The equation of state of the Hubbard model with correlated hopping on the trimerized chain

Spin-½ electrons move on an infinite one-dimensional lattice with sites A, B and C in each cell. Each cell's bonds, with the far end's cell offset in brackets, are of two types:
  α (in trimers): A–B, B–C, with t = 1, κ = 0.4
  β (between trimers): C–A(1), with t = 0.3, κ = 0.12
Each site has two bonds.

  H = Σ_bonds [−t T_ij + κ(X_ij + X_ji)] + Σ_sites U d_i,

with T_ij = Σ_σ (c†_iσ c_jσ + h.c.), n_i = n_i↑ + n_i↓, d_i = n_i↑ n_i↓ and X_ij = Σ_σ (c†_iσ c_jσ + h.c.) n_i,−σ. Here U = 4. Let e(n) be the ground-state energy per site at n electrons per site. What do bounds on it prove about the chemical potential, the charge gap at n = 5/3 and phase separation?

Bounds are rounded outwards (lower ones down, upper ones up), the lines' intercepts down and trial values Φ up; a tiny safety margin can shift even round values. Percentages come from the printed numbers.

Lower bounds come from Anderson's argument. In a symmetry-averaged state equivalent terms have equal means, so one cell of H − μ Σ n_i has the same mean as any cluster operator h with the same total coefficient for each type of term. That mean is at least the lowest level of h over all particle numbers. The equivalent sites are A ~ C. The coefficients are optimized on the sites B0 C0 A1 B1, and then on B0 C0 A1 B1 C1 A2 B2, there with T_ij and S_i·S_j allowed on further pairs (S_i the spin at i), in 2 s a point. Sites are named by position, so B1 is site B of cell 1. Upper bounds are from matrix-product states of bond dimension up to 56. The gap between the two is given relative to the energy that the upper bound gains over uncorrelated sites, filled at random so as to minimize just the on-site terms.

At n = 5/3, with sites numbered from 1 as listed, the coefficients on four sites, at μ = 4.344, round to
  h = −2(T_12 + T_34)/2 − 0.3 T_23 + 0.8(X_21 + X_34)/2 + 0.8(X_12 + X_43)/2 + 0.24(X_23 + X_32)/2 + 8(d_2 + d_3)/2 + 4(d_1 + d_4)/2 − 8.688(n_2 + n_3)/2 − 4.344(n_1 + n_4)/2.
With 0, 1, 2, … electrons the lowest levels are about 0.00, −5.00, −9.50, −11.79, −13.98, −14.023, −14.063, −14.044, −14.064. The proved minimum gives e ≥ [−14.0641 + 4.344 × 5]/3 ≥ 2.5519.

The table's other lower bounds, including all those on 7 sites, come from separate certificates that are not shown. Unless stated otherwise, what follows uses the better lower bound in each row. Each certificate holds at every density, as a line of slope μ below e(n).
n | lower bound, 4 sites | lower bound, 7 sites | upper bound | uncorrelated sites | gap | the better bound's line
1/6 | −0.2621 | −0.2586 | −0.2548 | 0 | 1.5% | −0.0173 − 1.448n
1/3 | −0.4955 | −0.4816 | −0.4793 | 0 | 0.48% | −0.1586 − 0.969n
2/3 | −0.5780 | −0.5516 | −0.5494 | 0 | 0.40% | −0.8496 + 0.447n
1 | −0.2839 | −0.1725 | −0.1710 | 0 | 0.88% | −2.9965 + 2.824n
4/3 | 1.1149 | 1.1282 | 1.1294 | 1.3333 | 0.59% | −4.4065 + 4.151n
5/3 | 2.5519 | 2.5573 | 2.5594 | 2.6667 | 2.0% | −4.6311 + 4.313n
11/6 | 3.2759 | 3.2781 | 3.2792 | 3.3333 | 2.0% | −4.6621 + 4.331n
Exactly, e(0) = 0 and e(2) = 4.

Since e is convex, its slopes on either side of n lie between those of any chords to a lower and a higher density. The best chords give:
  n = 1/6: μ ≥ (−0.2586 − 0)/(1/6) ≥ −1.56 and μ ≤ (−0.4793 + 0.2586)/(1/6) ≤ −1.32
  n = 1/3: μ ≥ (−0.4816 + 0.2548)/(1/6) ≥ −1.37 and μ ≤ (−0.5494 + 0.4816)/(1/3) ≤ −0.20
  n = 2/3: μ ≥ (−0.5516 + 0.4793)/(1/3) ≥ −0.22 and μ ≤ (−0.1710 + 0.5516)/(1/3) ≤ 1.15
  n = 1: μ ≥ (−0.1725 + 0.5494)/(1/3) ≥ 1.13 and μ ≤ (1.1294 + 0.1725)/(1/3) ≤ 3.91
  n = 4/3: μ ≥ (1.1282 + 0.1710)/(1/3) ≥ 3.89 and μ ≤ (2.5594 − 1.1282)/(1/3) ≤ 4.30
  n = 5/3: μ ≥ (2.5573 − 1.1294)/(1/3) ≥ 4.28 and μ ≤ (4 − 2.5573)/(1/3) ≤ 4.33
  n = 11/6: μ ≥ (3.2781 − 2.5594)/(1/6) ≥ 4.31 and μ ≤ (4 − 3.2781)/(1/6) ≤ 4.34
The charge gap at n = 5/3, the jump of the slope, is at most 4.33 − 4.28 = 0.05. Chords cannot show that it is positive.

If two densities coexist, e is linear between them. That rules out these pairs, and any that enclose them:
  0 and 1/3: mixed with weights 1/2 and 1/2, they have energy at least −0.2408, but e(1/6) ≤ −0.2548;
  1/6 and 2/3: mixed with weights 2/3 and 1/3, they have energy at least −0.3563, but e(1/3) ≤ −0.4793;
  1/3 and 1: mixed with weights 1/2 and 1/2, they have energy at least −0.3271, but e(2/3) ≤ −0.5494;
  2/3 and 4/3: mixed with weights 1/2 and 1/2, they have energy at least 0.2883, but e(1) ≤ −0.1710;
  1 and 5/3: mixed with weights 1/2 and 1/2, they have energy at least 1.1924, but e(4/3) ≤ 1.1294;
  4/3 and 11/6: mixed with weights 1/3 and 2/3, they have energy at least 2.5614, but e(5/3) ≤ 2.5594.

At a given μ the density minimizes e − μn. A line a + sn and a trial value Φ of e − μn then require a + (s − μ)n ≤ Φ.
  At μ = −0.5 the state with n = 1/3 reaches −0.3126, so n ≥ (−0.3126 + 0.1586)/(−0.969 + 0.5) ≥ 0.32 and n ≤ (−0.3126 + 0.8496)/(0.447 + 0.5) ≤ 0.57.
  At μ = 1 the state with n = 2/3 reaches −1.2160, so n ≥ (−1.2160 + 0.8496)/(0.447 − 1) ≥ 0.66 and n ≤ (−1.2160 + 2.9965)/(2.824 − 1) ≤ 0.98.
  At μ = 2 the state with n = 1 reaches −2.1710, so n ≥ (−2.1710 + 0.8496)/(0.447 − 2) ≥ 0.85 and n ≤ (−2.1710 + 2.9965)/(2.824 − 2) ≤ 1.01.
  At μ = 3 the state with n = 1 reaches −3.1710, so n ≥ (−3.1710 + 2.9965)/(2.824 − 3) ≥ 0.99 and n ≤ (−3.1710 + 4.4065)/(4.151 − 3) ≤ 1.08.